Certified correlations of a spin-½ Heisenberg strip with three sites and one pentagon per cell

Each cell n ∈ ℤ has spins aₙ, bₙ and cₙ of length ½ (ħ = 1), and

H = Σₙ [0.5 aₙ·bₙ + aₙ·cₙ + cₙ·aₙ₊₁ + 2 bₙ·bₙ₊₁].

Bound the mean of O = aₙ·bₙ, averaged over n, in every ground state, and then other correlations.

Bounds, including those on probabilities, are rounded outwards (lower ones down, upper ones up). Widths and probabilities come from the printed bounds.

The spectrum of O runs from −0.75 to 0.25. A matrix-product state of bond dimension χ = 48 has energy at most U = −1.7824 per cell. A ground state of H is a trial state for H + tΣₙO, so if that operator's energy is at least L(t), then t⟨O⟩ ≥ L(t) − U.

For t = 2, that operator is the sum of the translates of

K = 1.25 a₁·b₁ + 1.25 a₂·b₂ + a₁·c₁ + c₁·a₂ + 2 b₁·b₂.

The sectors of K begin at −2.625 for total spin ½, −1.226 for 3/2 and 1.625 for 5/2. So ⟨O⟩ ≥ (−2.625 + 1.7824)/2 ≥ −0.422.

For t = −2, take

K = −a₂·b₂ − 0.5 a₃·b₃ + a₂·c₂ + 0.3 c₁·a₂ + 0.7 c₂·a₃ + 0.95 b₁·b₂ + 1.05 b₂·b₃.

The sectors of K begin at −2.085 for total spin ½, −1.962 for 3/2, −0.744 for 5/2 and 0.625 for 7/2. So ⟨O⟩ ≤ (−2.085 + 1.7824)/(−2) ≤ 0.152.

Averaged over translations, any state's density matrix on the consecutive sites a₁, b₁, c₁, a₂, b₂, c₂, a₃, b₃, c₃, a₄, b₄ (written a₁…b₄) has equal marginals on its first and last eight spins. Minimizing the energy over all such matrices, at round values of t picked with hindsight from the optimization below, gives:

t | L(t) | ⟨O⟩
−5 | −2.404 | ≤ 0.125
−2 | −1.980 | ≤ 0.099
−1 | −1.921 | ≤ 0.139
1 | −1.986 | ≥ −0.204
2 | −2.221 | ≥ −0.220
5 | −4.273 | ≥ −0.499

With t optimized for each side, and shown rounded, the interval closes as follows. Each row rests on separate certificates, which are not printed. Widths are fractions of the operator's spectral range.

best cluster tried of each length, by L(0) | L(0) | best t (lower, upper) | ⟨O⟩ | width | time
a₁…b₂ | −2.506 | 2.49, −8.7 | −0.360 to 0.203 | 56% | 0.06 s
a₁…c₂ | −2.506 | 2.5, −8.7 | −0.359 to 0.203 | 56% | 0.08 s
b₁…b₃ | −2.011 | 1.86, −3.07 | −0.260 to 0.137 | 40% | 0.1 s
b₁…c₃ | −1.945 | 1.57, −2.38 | −0.220 to 0.114 | 33% | 0.2 s
a₁…c₃ | −1.941 | 1.52, −2.449 | −0.212 to 0.103 | 32% | 0.3 s
c₁…c₄ | −1.921 | 1.433, −2.26 | −0.190 to 0.098 | 29% | 0.7 s
a₁…b₄ | −1.921 | 1.48, −2.26 | −0.178 to 0.098 | 28% | 3 s

Without any U, a₁…b₄ allows −0.75 to 0.25; with U = −1.019 (χ = 1), −0.601 to 0.241; with U = −1.37 (χ = 2), −0.421 to 0.204; with U = −1.722 (χ = 4), −0.218 to 0.122; with U = −1.755 (χ = 8), −0.197 to 0.110.

The same method bounds other means. The last two columns, from the density matrix that gives L(0) and from the trial state, are uncertified.

operator | spectral range | proved on a₁…b₄ | width | at L(0) | trial state
aₙ·bₙ | 1 | −0.178 to 0.098 | 28% | −0.032 | −0.045
aₙ·cₙ | 1 | −0.748 to −0.019 | 73% | −0.455 | −0.438
cₙ·aₙ₊₁ | 1 | −0.748 to −0.019 | 73% | −0.455 | −0.442
bₙ·bₙ₊₁ | 1 | −0.501 to −0.419 | 8.2% | −0.498 | −0.440
bₙ·cₙ | 1 | −0.151 to 0.140 | 29% | 0.003 | 0.009
bₙ·aₙ₊₁ | 1 | −0.115 to 0.143 | 26% | 0.022 | 0.020
cₙ·bₙ₊₁ | 1 | −0.151 to 0.140 | 29% | 0.003 | 0.010
aₙ·aₙ₊₁ | 1 | 0.017 to 0.25 | 23% | 0.193 | 0.177
cₙ·cₙ₊₁ | 1 | 0.017 to 0.25 | 23% | 0.195 | 0.181

These averages over n have consequences. The spins bₙ and bₙ₊₁ are entangled for at least some n, as −0.419 < −0.25, the limit for separable states, and form a singlet with mean probability 66.9 to 75.1%. The signs of ⟨aₙ·bₙ⟩, ⟨bₙ·cₙ⟩, ⟨bₙ·aₙ₊₁⟩ and ⟨cₙ·bₙ₊₁⟩ stay open.